Casimir inequalities for a spin-(½, 1, 1) Heisenberg strip with three sites, one triangle and one square per cell

Each cell n ∈ ℤ has spins aₙ, bₙ and cₙ of lengths ½, 1 and 1 (ħ = 1), and

H = Σₙ [aₙ·bₙ + aₙ·cₙ + cₙ·aₙ₊₁ + aₙ·aₙ₊₁ + bₙ·bₙ₊₁].

Bound the ground-state energy per cell, e, in exact rationals by adding angular momenta.

Bounds and percentage ranges are rounded outwards (lower ends down, upper ends up), but a fraction's decimal after ≈ is rounded to the nearest. The gap and percentages come from the printed bounds.

Averaged over n, let x = ⟨aₙ·bₙ⟩, y = ⟨aₙ·cₙ + cₙ·aₙ₊₁⟩/2, z = ⟨aₙ·aₙ₊₁⟩ and u = ⟨bₙ·bₙ₊₁⟩, so that e = x + 2y + z + u. A block here is two groups of spins, with one coupling inside each and one between them. The pairs in a group of total length A add up to [A(A + 1) − Σs(s + 1)]/2, and groups of lengths A ≥ B have a scalar product in [−B(A + 1), AB]. A block's lowest level, averaged over its images under the lattice's symmetries, is a linear inequality on the means, and a linear program combines these.

Single bonds give x ≥ −1, y ≥ −1, z ≥ −3/4 and u ≥ −2, so e ≥ −1 − 2 − 3/4 − 2 = −23/4 = −5.75.

Blocks of three spins:
- a₁·(b₁ + c₁) ≥ −½×(2 + 1), so x + y ≥ −3/2 (the last optimum had −2).
- With a₁ + a₂ of length 0 or 1, c₁·(a₁ + a₂) + 2 a₁·a₂ is at least 0 − 3/2 = −3/2 or −2 + 1/2 = −3/2, so y + z ≥ −3/4 (was −7/4).
- b₂·(b₁ + b₃) ≥ −1×(2 + 1), so u ≥ −3/2 (was −2).
Then e = (x + y) + (y + z) + u ≥ −3/2 − 3/4 − 3/2 = −15/4 = −3.75. An optimal point is x = −3/4, y = −3/4, z = 0, u = −3/2.

Blocks of four spins:
- a₂·(c₁ + b₂ + c₂) ≥ −½×(3 + 1), so x + 2y ≥ −2 (was −9/4).
- b₂·(b₁ + a₂ + b₃) ≥ −1×(5/2 + 1), so x + 2u ≥ −7/2 (was −15/4).
Then e = (1/2)(x + 2y) + (1/2)(x + 2u) + (y + z) ≥ −1 − 7/4 − 3/4 = −7/2 = −3.5. An optimal point is x = −1/2, y = −3/4, z = 0, u = −3/2. Such blocks of five or six gain nothing in x, y, z and u alone.

Bring in the uncoupled p = ⟨bₙ·cₙ + cₙ·bₙ₊₁⟩/2 and q = ⟨cₙ·cₙ₊₁⟩, which must cancel in the end:
- With b₁ + c₁ of length 0, 1 or 2, 4 a₁·(b₁ + c₁) + b₁·c₁ is at least 0 − 2 = −2, −4 − 1 = −5 or −6 + 1 = −5, so 4x + 4y + p ≥ −5.
- With c₁ + b₂ + c₂ of length 0, 1, 2 or 3, 6 a₂·(c₁ + b₂ + c₂) + c₁·b₂ + c₁·c₂ + b₂·c₂ is at least 0 − 3 = −3, −6 − 2 = −8, −9 + 0 = −9 or −12 + 3 = −9, so 6x + 12y + 2p + q ≥ −9.
- With b₁ + b₂ of length 0, 1 or 2, −c₁·(b₁ + b₂) + b₁·b₂ is at least 0 − 2 = −2, −1 − 1 = −2 or −2 + 1 = −1, so u − 2p ≥ −2.
- c₁·c₂ ≤ 1×1, so q ≤ 1.
Then e = (1/46)(4x + 4y + p) + (7/92)(6x + 12y + 2p + q) + (21/46)(x + 2u) + (y + z) + (2/23)(u − 2p) − (7/92)q ≥ −5/46 − 63/92 − 147/92 − 3/4 − 4/23 − 7/92 = −78/23 ≈ −3.3913. An optimal point is x = −41/46, y = −41/92, z = −7/23, u = −30/23, p = 8/23, q = 1.

Bring in the uncoupled r = ⟨aₙ·bₙ₊₁ + bₙ·aₙ₊₁⟩/2 and t = ⟨aₙ·cₙ₊₁ + cₙ·aₙ₊₂⟩/2, which must cancel in the end:
- With c₁ + b₂ + c₂ + a₃ of length ½, 3/2, 5/2 or 7/2, 7 a₂·(c₁ + b₂ + c₂ + a₃) + c₁·b₂ + c₁·c₂ + c₁·a₃ + b₂·c₂ + b₂·a₃ + c₂·a₃ is at least −21/4 − 3 = −33/4, −35/4 − 3/2 = −41/4, −49/4 + 1 = −45/4 or −63/4 + 9/2 = −45/4, so 7x + 15y + 7z + 2p + q + r + t ≥ −45/4.
- With c₁ + b₂ and c₂ + a₃ of lengths (0, ½), (0, 3/2), (1, ½), (1, 3/2), (2, ½) or (2, 3/2), −12 (c₁ + b₂)·(c₂ + a₃) + 3 c₁·b₂ + 16 c₂·a₃ is at least −22, 2, −25, −13, −25 or −25, so 16y − 9p − 12q − 12r − 12t ≥ −25.
Then e = (3/28)(7x + 15y + 7z + 2p + q + r + t) + (1/4)(x + 2u) + (1/4)(y + z) + (1/112)(16y − 9p − 12q − 12r − 12t) + (97/224)u + (15/224)(u − 2p) ≥ −135/112 − 7/8 − 3/16 − 25/112 − 291/448 − 15/112 = −1467/448 ≈ −3.2746. An optimal point is x = −1/2, y = −235/448, z = −101/448, u = −3/2, p = 1/4, q = 39/56, r = 1/2, t = 0.

All two-group blocks of up to six among seven consecutive spins (ordered a₁, b₁, c₁, a₂, …), with 13 unknowns, give e ≥ −3.2308 from 10 inequalities, a separate certificate that is not printed. The uncoupled p, q, r and t were picked with hindsight, by trying subsets of the means in this program's certificate.

From above, take products of blocks in which two groups at full length are coupled to their least total spin. The projection theorem gives the moments, and a bond between blocks has their product. Periods of 1, 2 and 3 cells were searched.
- Single spins, repeated every two cells: point a₁, b₂, c₂ up and b₁, c₁, a₂ down. Then x = −1/2, y = (2×1/2 − 2×1/2)/4 = 0, z = −1/4 and u = −1, so e ≤ −7/4 = −1.75.
- Pairs, repeated every two cells: couple c₁ with a₂ to total spin ½, pointing down, so that ⟨c₁·a₂⟩ = −1, ⟨cᶻ₁⟩ = −2/3 and ⟨aᶻ₂⟩ = 1/6; point a₁, b₂ up and b₁, c₂ down. Then x = (−1/2 + 1/6)/2 = −1/6, y = (−1 − 1/2 − 1/3 − 1/6)/4 = −1/2, z = 1/12 and u = −1, so e ≤ −25/12 ≈ −2.0833.
- Up to five spins, repeated every two cells: couple c₁ + b₂ (spin 2) with a₂ to total spin 3/2, pointing up, so that, for example, ⟨c₁·a₂⟩ = −3/4, ⟨cᶻ₁⟩ = 9/10 and ⟨aᶻ₂⟩ = −3/10; couple c₂ with a₃ to total spin ½, pointing up, so that ⟨c₂·a₃⟩ = −1, ⟨cᶻ₂⟩ = 2/3 and ⟨aᶻ₃⟩ = −1/6; point b₁ down. Then x = (1/6 − 3/4)/2 = −7/24, y = (−3/4 − 1 − 3/20 − 1/5)/4 = −21/40, z = 1/20 and u = −9/10, so e ≤ −263/120 ≈ −2.1917.

Numerically, locally translation-invariant density matrices on 8 spins certify e ≥ −2.981 (0.7 s for the best cluster tried), and a matrix-product state of bond dimension 32 certifies e ≤ −2.849 (1 s). The gap between the rational bounds −3.2308 (from all two-group blocks) and −263/120 is 1.039, about 36% of |e| ≈ 2.849. By the numerical bounds, the rational lower bound's own error is 24 to 37% of that gap.

The matrix-product state has x = −0.3490, y = −0.6066, z = 0.0398, u = −1.3275, p = 0.0647, q = 0.7534, r = 0.2121 and t = −0.1617 (uncertified). Its excess over −1467/448, which includes its own error, is the sum of each inequality's slack times its multiplier:

inequality | slack | multiplier | product
7x + 15y + 7z + 2p + q + r + t ≥ −45/4 | 0.9198 | 3/28 | 0.0986
x + 2u ≥ −7/2 | 0.4960 | 1/4 | 0.1240
y + z ≥ −3/4 | 0.1832 | 1/4 | 0.0458
16y − 9p − 12q − 12r − 12t ≥ −25 | 5.0665 | 1/112 | 0.0452
u ≥ −3/2 | 0.1725 | 97/224 | 0.0747
u − 2p ≥ −2 | 0.5431 | 15/224 | 0.0364

These products, from the rounded means, add up to 0.4247.

With coupling J on the u bonds, e = x + 2y + z + Ju. Leaving out the uncoupled pairs, the inequalities above give:

J | optimal x, y, z, u | e ≥
0 to 1 | −1, −1/2, −1/4, −5/4 | −9/4 − (5/4)J
1 to 4 | −1/2, −3/4, 0, −3/2 | −2 − (3/2)J